Free energy of a spin-1/2 Heisenberg cluster of seven sites

Quantum spins a, b, c, d, e, f, g of size 1/2 have H = ΣJ S·S′ = a·b + a·c + b·d + b·f + b·g + c·d + c·e + c·f − (a·d + b·c). With ħ and Boltzmann's constant 1, bound F = −T ln Z at T = 1/2.

Bounds are rounded outwards (lower ones down, upper ones up), and the gaps between them come from the printed numbers.

There are 2⁷ = 128 states. With X = S(S + 1) = 3/4, the means mₙ of Hⁿ over them are m₁ = 0, m₂ = ΣJ²XX′/3 = (8×(3/4)² + 2×(3/4)²)/3 = 15/8 and, with five triangles, abc, abd, acd, bcd and bcf, m₃ = (2/3)ΣΠ(JX) − ΣJ³XX′/6 = (2/3)(−5×27/64) − (27/8)/6 = −63/32. Exact integer traces give the next ones as 309/32, −45/2, 20811/256, −250467/1024.

Adding angular momenta, b·(a + d + f + g) ≥ −3/2, c·(a + d + e + f) ≥ −3/2, −a·d ≥ −1/4 and −b·c ≥ −1/4, so H ≥ −7/2. Likewise b·(a + d + f + g) ≤ 1, c·(a + d + e + f) ≤ 1, −a·d ≤ 3/4 and −b·c ≤ 3/4, so H ≤ 7/2.

Z/128 is the mean over the spectrum of φ(x) = exp(−2x), whose derivatives alternate in sign. A Gauss, Radau or Lobatto rule replaces the spectrum by a few weighted nodes with the same first K moments. It fixes none, one or both of those two ends as nodes, and the others are the roots of an orthogonal polynomial. By Hermite's remainder it overestimates Z if it has a node at −7/2, and otherwise underestimates it.
K = 2: Radau gives (15/113) φ(−7/2) + (98/113) φ(15/28) ≈ 145.6 + 0.3, so F ≥ −4.918.
   Radau gives (98/113) φ(−15/28) + (15/113) φ(7/2) ≈ 2.532 + 0.0001, so F ≤ −2.890.
K = 3: Lobatto gives (843/8575) φ(−7/2) + 0.8494 φ(63/332) + (402/7693) φ(7/2) ≈ 107.8 + 0.6 + 5×10⁻⁵, so F ≥ −4.769.
   Gauss, from the roots of 40x² + 42x − 75, gives 0.32100 φ(−1.9915) + 0.6790 φ(0.9415) ≈ 17.23 + 0.10, so F ≤ −3.852.
K = 4: Radau, from the roots of 4288x² − 364x − 5433, gives 0.05390 φ(−7/2) + 0.4071 φ(−1.084) + 0.5390 φ(1.169) ≈ 59.11 + 3.56 + 0.05, so F ≥ −4.496.
   Radau, from the roots of 8992x² + 14308x − 14253, gives 0.249724 φ(−2.28491) + 0.7324 φ(0.6937) + 0.01786 φ(7/2) ≈ 24.105 + 0.183 + 2×10⁻⁵, so F ≤ −4.021.
K = 5: Lobatto, from the roots of 183284x² + 58692x − 246315, gives 0.047114 φ(−7/2) + 0.34700 φ(−1.3304) + 0.6001 φ(1.010) + 0.005827 φ(7/2) ≈ 51.667 + 4.965 + 0.080 + 5×10⁻⁶, so F ≥ −4.446.
   Gauss, from the roots of x³ + 2.1283x² − 2.9153x − 2.0218, gives 0.11890 φ(−2.8942) + 0.4369 φ(−0.5364) + 0.4442 φ(1.302) ≈ 38.82 + 1.28 + 0.03, so F ≤ −4.272.
K = 6: Radau, from the roots of 958996x³ + 351294x² − 2652299x + 202023, gives 0.03759 φ(−7/2) + 0.20150 φ(−1.8893) + 0.4295 φ(0.07712) + 0.3314 φ(1.446) ≈ 41.22 + 8.82 + 0.37 + 0.02, so F ≥ −4.387.
   Radau, from the roots of x³ + 2.6899x² − 2.0216x − 2.9120, gives 0.095454 φ(−3.0398) + 0.3888 φ(−0.8193) + 0.51324 φ(1.169) + 0.0024731 φ(7/2) ≈ 41.70 + 2.00 + 0.05 + 2×10⁻⁶, so F ≤ −4.315.

Twenty traces took <0.01 s. Gaps are relative to −T ln 128 − F, which is 1.94 at the last row's midpoint, and some odd K are skipped.
K | F ≥ | F ≤ | gap
6 | −4.387 | −4.315 | 3.7%
7 | −4.377 | −4.356 | 1.1%
8 | −4.3653 | −4.3596 | 0.29%
9 | −4.3640 | −4.3623 | 0.088%
10 | −4.36309 | −4.36268 | 0.021%
12 | −4.362978 | −4.362960 | 0.00093%
14 | −4.36296958 | −4.36296908 | 2.6×10⁻⁵%
For the lower bound at K = 6, the bond-by-bond floor −13/2 gives −4.980, and the floor −3.45 from a certified diagonalization gives −4.381.

The susceptibility has χT = tr M²e^(−H/T)/Z, with M = ΣSᶻ. The same rules bound that trace, on the spectrum weighted by M², and it is divided by the opposite bound on Z. The mean of M² over all states is ΣX/3 = 7/4, that of M²H is (2/9)ΣJXX′ = 3/4, and higher powers of H give 91/32, −39/128, 1391/128, −4513/256. With K = 12:
T | F ≥ | F ≤ | χT ≥ | χT ≤
2 | −10.243 | −10.242 | 1.354 | 1.355
1 | −5.967 | −5.966 | 1.070 | 1.071
1/2 | −4.363 | −4.362 | 0.976 | 0.977
1/4 | −3.827 | −3.825 | 1.10 | 1.12
1/8 | −3.63 | −3.61 | 1.09 | 1.37